Weighted clusters for the spin-1/2 ring-exchange model on the checkerboard lattice, J = (1, 0.8), K = −0.2

Spins 1/2 sit on the infinite checkerboard lattice (a square lattice with both diagonals in every other square). Its 2D cell has two sites (A1, A2), and A2(1,0) is A2 shifted by (1,0) cells. Each cell's six bonds form two symmetry classes:
class 1, J₁ = 1: A1–A2, A1–A2(1,0), A1–A2(0,1), A1–A2(1,1) (making a connected net)
class 2, J₂ = 0.8: A1–A1(0,1), A2–A2(1,0) (making chains)
H = Σ J Sᵢ·Sⱼ + K Σ R counts each bond once, with K = −0.2 and ħ = 1. Each cell has a term R on the ring A1–A2(1,0)–A1(1,0)–A2(1,1). It is the cyclic permutation of the four spins plus its inverse. Bound the ground-state energy per site, e.

Bounds are rounded outwards (lower ones down, upper ones up). Unless stated otherwise, gaps and percentages come from the printed numbers.

Let c₁, c₂ be the means of ⟨S·S⟩ over each class and r that of ⟨R⟩ over the rings. Then e = 2c₁ + 0.8 c₂ − 0.1 r. One bond has S·S = −3/4, 1/4 at total spin 0, 1, with levels −0.75, 0.25 in class 1; −0.6, 0.2 in class 2. R lies between −2 and 2. Term by term, e ≥ −2 × 0.75 − 0.6 − (1/2) × 0.4 = −2.3000.

Any state bounds e from above. These repeat a unit along the given cell vectors, perhaps with commuting or disjoint gates on top, so that interval arithmetic can evaluate them on the infinite lattice.
optimized unit | repeated by | e ≤
two unentangled spins | (1,0) (0,1) | −0.3 + 10⁻⁶
one 16-site cluster | (2,2) (2,−2) | −0.5362
one 16-site cluster joined by three 4-site gates | (2,2) (2,−2) | −0.6069

For Anderson's cluster bound, spread one cell's total couplings, 4 for c₁, 1.6 for c₂ and −0.2 for r, over the matching terms in a cluster, to make an operator W. Averaged over its symmetry copies, ⟨W⟩ = 2e in the ground state, so e ≥ λ/2 for its lowest eigenvalue λ. The weights can be tuned, and other terms added with weights that cancel over equivalent places, since neither changes that average. These are five of 38 clusters tried with tuned weights, each the best trade-off of bound and simplicity in its size range, except III, picked as a weaker contrast:
I, a tetrahedron with four of its twelve neighbours: A1, A2, A1(0,−1), A2(1,0), A1(−1,0), A1(−1,−1), A2(0,1), A2(0,−1)
II, A1 with its six neighbours and two further sites: A1, A1(0,1), A1(0,−1), A2, A2(1,0), A2(0,1), A2(1,1), A1(1,0), A1(−1,0)
III, a class-1 square with its eight neighbours: A1, A2, A1(−1,0), A2(0,1), A1(0,1), A1(0,−1), A2(1,0), A2(−1,0), A1(−1,1), A1(−1,−1), A2(1,1), A2(−1,1)
IV, a triangle with eight of its ten neighbours and two further sites: A1, A2, A1(0,−1), A2(1,0), A2(−1,0), A1(−1,0), A1(−1,−1), A2(0,1), A2(0,−1), A2(1,1), A2(1,−1), A1(1,0), A1(1,−1)
V, a tetrahedron with its twelve neighbours: A1, A2, A1(0,−1), A2(1,0), A1(0,1), A2(−1,0), A1(0,−2), A2(2,0), A1(1,0), A1(−1,0), A2(0,1), A2(0,−1), A1(1,−1), A1(−1,−1), A2(1,1), A2(1,−1)

The table has certified lower bounds on e, with the number of free weights in brackets. The gap is from a row's best bound to the best trial state's energy, relative to 0.5819, that state's depth below the infinite-temperature energy −0.025.
cluster | sites | bonds by class | equal weights | tuned weights | added pair terms | added four-site terms | gap | seconds
I | 8 | 10+3 | −0.8315 | −0.7100 (6) | −0.7044 (10) | −0.6801 (52) | 13% | 0.3
II | 9 | 12+4 | −0.7771 | −0.6801 (3) | −0.6699 (6) | −0.6633 (24) | 9.7% | 0.3
III | 12 | 16+8 | −0.8289 | −0.6920 (2) | −0.6895 (4) | −0.6825 (28) | 13% | 1
IV | 13 | 18+7 | −0.7799 | −0.6630 (14) | −0.6592 (33) | not run | 9.0% | 3
V | 16 | 24+10 | −0.7244 | −0.6576 (5) | −0.6558 (9) | not run | 8.4% | 20
On V, tuned weights close 57% of the gap from −0.7244 and added pair terms 1.5%. The 9 sites of II beat the 12 of III by 0.0192.

Number the sites of V from 1 to 16. Each row's terms share its weight evenly.
for | terms | equal weight | mean in a ground state of that W | tuned weight
c₁ | 1–2, 1–4, 2–3, 3–4 | 2/3 | −0.268 | 2.07
c₁ | 1–11, 1–15, 2–10, 2–14, 3–12, 3–16, 4–9, 4–13 | 4/3 | −0.241 | 1.73
c₁ | 5–11, 5–15, 6–10, 6–14, 7–12, 7–16, 8–9, 8–13 | 4/3 | −0.340 | 0.25
c₁ | 9–15, 10–11, 12–14, 13–16 | 2/3 | −0.368 | −0.05
c₂ | 1–3, 2–4 | 0.32 | 0.024 | 0.84
c₂ | 1–5, 2–6, 3–7, 4–8 | 0.64 | −0.027 | 0.43
c₂ | 9–13, 10–14, 11–15, 12–16 | 0.64 | −0.007 | 0.33
r | 1–4–9–15, 3–16–13–4, 10–2–1–11, 14–12–3–2 | −0.2 | 1.187 | −0.2
Equal weights let c₁ be −0.368 on 9–15 but −0.241 on the equivalent 1–11. Tuning gives these two terms the weights −0.013 and 0.22, and both means become −0.275 in a mixture of the tuned W's lowest states. For total Sᶻ = 0, 1, 2, 3, 4, W's lowest levels are −1.3152, −1.3062, −1.2998, −1.2455, −1.2105, and no other sector goes below the least of them. With these rounded weights, interval Cholesky factorization proves W ≥ −1.3152, so e ≥ −0.6576.

That optimum still tells apart operators that the lattice makes equivalent. Added terms equalize the sets (a) and (b) in turn, each the best of up to four tried, using three of the four further free weights.
set | added terms | mean just before its turn | weight
(a) | S·S on 1–13, 1–14, 2–15, 2–16, 3–9, 3–10, 4–11, 4–12 | 0.052 | 0.1
(a) | S·S on 5–9, 5–10, 6–11, 6–12, 7–13, 7–14, 8–15, 8–16 | 0.002 | −0.1
(b) | S·S on 1–6, 1–8, 2–5, 2–7, 3–6, 3–8, 4–5, 4–7 | −0.019 | 0.1
(b) | S·S on 1–12, 1–16, 2–9, 2–13, 3–11, 3–15, 4–10, 4–14 | −0.024 | 0.05
(b) | S·S on 9–11, 9–16, 10–12, 10–15, 11–14, 12–13, 13–15, 14–16 | −0.035 | −0.15
The eight earlier weights are now 2.16, 1.76, 0.22, −0.14, 0.85, 0.51, 0.24, −0.2. With this rounding, W ≥ −1.3118, so e ≥ −0.6559, a gain of 0.0017. With unrounded weights, the two steps bring 68% and 32% of the gain. The table's −0.6558 comes from a separate certificate, with all nine free weights tuned to seven decimals.

The best lower bound is the table's entry for V with added pair terms, whose certificate isn't printed. So −0.6558 ≤ e ≤ −0.6069, which is 0.3069 to 0.3558 below the unentangled state's −0.3. Diagonalizing 20 sites with periods (3,−1) (1,3) gives an uncertified −0.6280.
uncertified mean | optimum of cluster V | best trial state | difference × coefficient in e
c₁ | −0.2773 | −0.2472 | 0.0602
c₂ | 0.0158 | −0.0027 | −0.0148
r | 1.1372 | 1.1051 | 0.0032
The last column adds up to 0.0486, which differs from cluster V's gap of 0.0489 owing to rounding.

Retuning cluster IV, without added terms, at other values of K gives these bounds, beside its uncertified means:
K | e ≥ | c₁ | c₂ | r
−0.8 | −1.0614 | −0.20 | −0.11 | 1.40
−0.6 | −0.9226 | −0.22 | −0.10 | 1.37
−0.4 | −0.7885 | −0.24 | −0.07 | 1.31
0 | −0.5628 | −0.32 | 0.10 | 0.64
0.2 | −0.6380 | −0.20 | −0.14 | −1.19
0.6 | −0.8893 | −0.20 | −0.13 | −1.29
Used as a trial state at another K, the original ground state has energy e + (0.5 r)(K + 0.2), which can't be below that row's bound. Since e ≤ −0.6069, K = 0 gives r ≥ (−0.5628 + 0.6069)/0.1 ≥ 0.441 and K = −0.8 gives r ≤ (−1.0614 + 0.6069)/(−0.3) ≤ 1.515.